Making a bootstrap see the offset charge of a loop of three Josephson junctions

Superconducting islands 1 and 2 and the ground, 0, are joined by the junctions 1–0, 1–2 (area 0.75, flux phase π) and 2–0 (area 0.5). A junction of the default area, 1, has capacitance C and Josephson energy 1, in units of e²/2C. H = 4(n − g)ᵀc⁻¹(n − g) + V, where c is the capacitance matrix in units of C, nⱼ = −i ∂/∂φⱼ counts Cooper pairs, with no cut-off, the offset charges are g = (0.1, 0.5), and
  V = −cos φ₁ − 0.5 cos φ₂ + 0.75 cos(φ₁ − φ₂).
Bound the ground energy E₀.

Bounds, including those on the charging energy, ε and the shift, are rounded outwards (lower ones down, upper ones up). Gaps and percentages come from the printed numbers.

Here c = [1.75, −0.75; −0.75, 1.25], so the charging energy at g = 0 is (40n₁² + 48n₁n₂ + 56n₂²)/13. With the offsets it is (200n₁² + 240n₁n₂ + 280n₂² − 160n₁ − 304n₂ + 84)/65. With uⱼ = exp(iφⱼ), n − g has the same commutators as n, so squares alone can't prove more than the ground energy at g = 0. But charges are integers, which makes each of these products P nonnegative:
  n₁(n₁ − 1), n₂(n₂ − 1), (n₁ + n₂)(n₁ + n₂ − 1), (n₁ − n₂)(n₁ − n₂ + 1)

Subtracting
  2.6n₂(n₂ − 1) + 1.1(n₁ + n₂)(n₁ + n₂ − 1)
leaves the charging energy (257n₁² + 194n₁n₂ + 79n₂² − 177n₁ − 127n₂ + 168)/130, which is at least 0.8934 for all real n. Its offset can only raise the energy, so E₀ ≥ 0.8934 + min ε, where ε is the local energy of any exp F under (257n₁² + 194n₁n₂ + 79n₂²)/130 + V. Take
  F = 0.35 cos φ₁ + 0.22 cos φ₂ − 0.36 cos(φ₁ − φ₂)
  ∂₁F = −0.35 sin φ₁ + 0.36 sin(φ₁ − φ₂)
  ∂₂F = −0.22 sin φ₂ − 0.36 sin(φ₁ − φ₂)
  ε = (−537093 − 829512 cos φ₁ − 549200 cos φ₂ + 314825 cos 2φ₁ + 149380 cos(φ₁ + φ₂) + 778220 cos(φ₁ − φ₂) + 38236 cos 2φ₂ − 403200 cos(2φ₁ − φ₂) + 28512 cos(φ₁ − 2φ₂) + 184032 cos(2φ₁ − 2φ₂))/2600000
A sum of squares proves ε ≥ −0.56, so E₀ ≥ 0.3334. On the charge states (−1, 1), (0, 0), (0, 1), (1, 0), (1, 1),
  H = [36/13, 0.375, −0.5, 0, 0; 0.375, 84/65, −0.25, −0.5, 0; −0.5, −0.25, 12/13, 0.375, −0.5; 0, −0.5, 0.375, 124/65, −0.25; 0, 0, −0.5, −0.25, 68/13],
and the vector (0.23, 0.06, 1, −0.26, 0.1) gives E₀ ≤ 0.653.

Level L imposes ⟨O†O⟩ ≥ 0 on products of up to L of V's exponentials, or up to L − 1 and one charge, and ⟨O†PO⟩ ≥ 0 on products of up to L − 1. The duals are checked exactly. The gap is the distance to the best upper bound, relative to the shift E₀(g) − E₀(0) ≈ 0.850.

L | free moments | lower bound without P | with P | gap | seconds
1 | 20 | −0.36 | 0.36 | 0.31 | 0.04
2 | 98 | −0.2260 | 0.6166 | 0.012 | 0.5
3 | 248 | −0.22373 | 0.62639 | 3.3×10⁻⁴ | 10

A trial state with all |nⱼ| ≤ 15 gives E₀ ≤ 0.62667. At g = 0, the last bound without P and a similar trial state put E₀(0) in [−0.22373, −0.22369], so the shift lies in [0.85008, 0.85040]. At level 2 the heaviest term with P is about 2.4 O†PO, with P = n₂(n₂ − 1) and O ≈ 1 + 0.1u₁⁻¹ + 0.1u₁⁻¹u₂, rounded to tenths and without any smaller terms.

kept at level 2 (selected cases) | lower bound | part of the full gain
no P | −0.2260 | 0%
only ⟨P⟩ ≥ 0 | 0.5052 | 86.8%
only single islands' P | 0.3899 | 73.1%
only P = n₁(n₁ − 1) | −0.2074 | 2.2%
only P = n₂(n₂ − 1) | 0.3899 | 73.1%
only P = (n₁ + n₂)(n₁ + n₂ − 1) | 0.0983 | 38.5%
everything | 0.6166 | 100%

The last optimum without P has ⟨n⟩ = g, and its least ⟨P⟩ is ⟨n₂(n₂ − 1)⟩ = −0.23, which no integer charge allows.

As the first offset varies:

g₁ | E₀, from level 2 and a trial state
0 | [0.706, 0.742]
0.2 | [0.5234, 0.5312]
0.3 | [0.4660, 0.4728]
0.4 | [0.4404, 0.4458]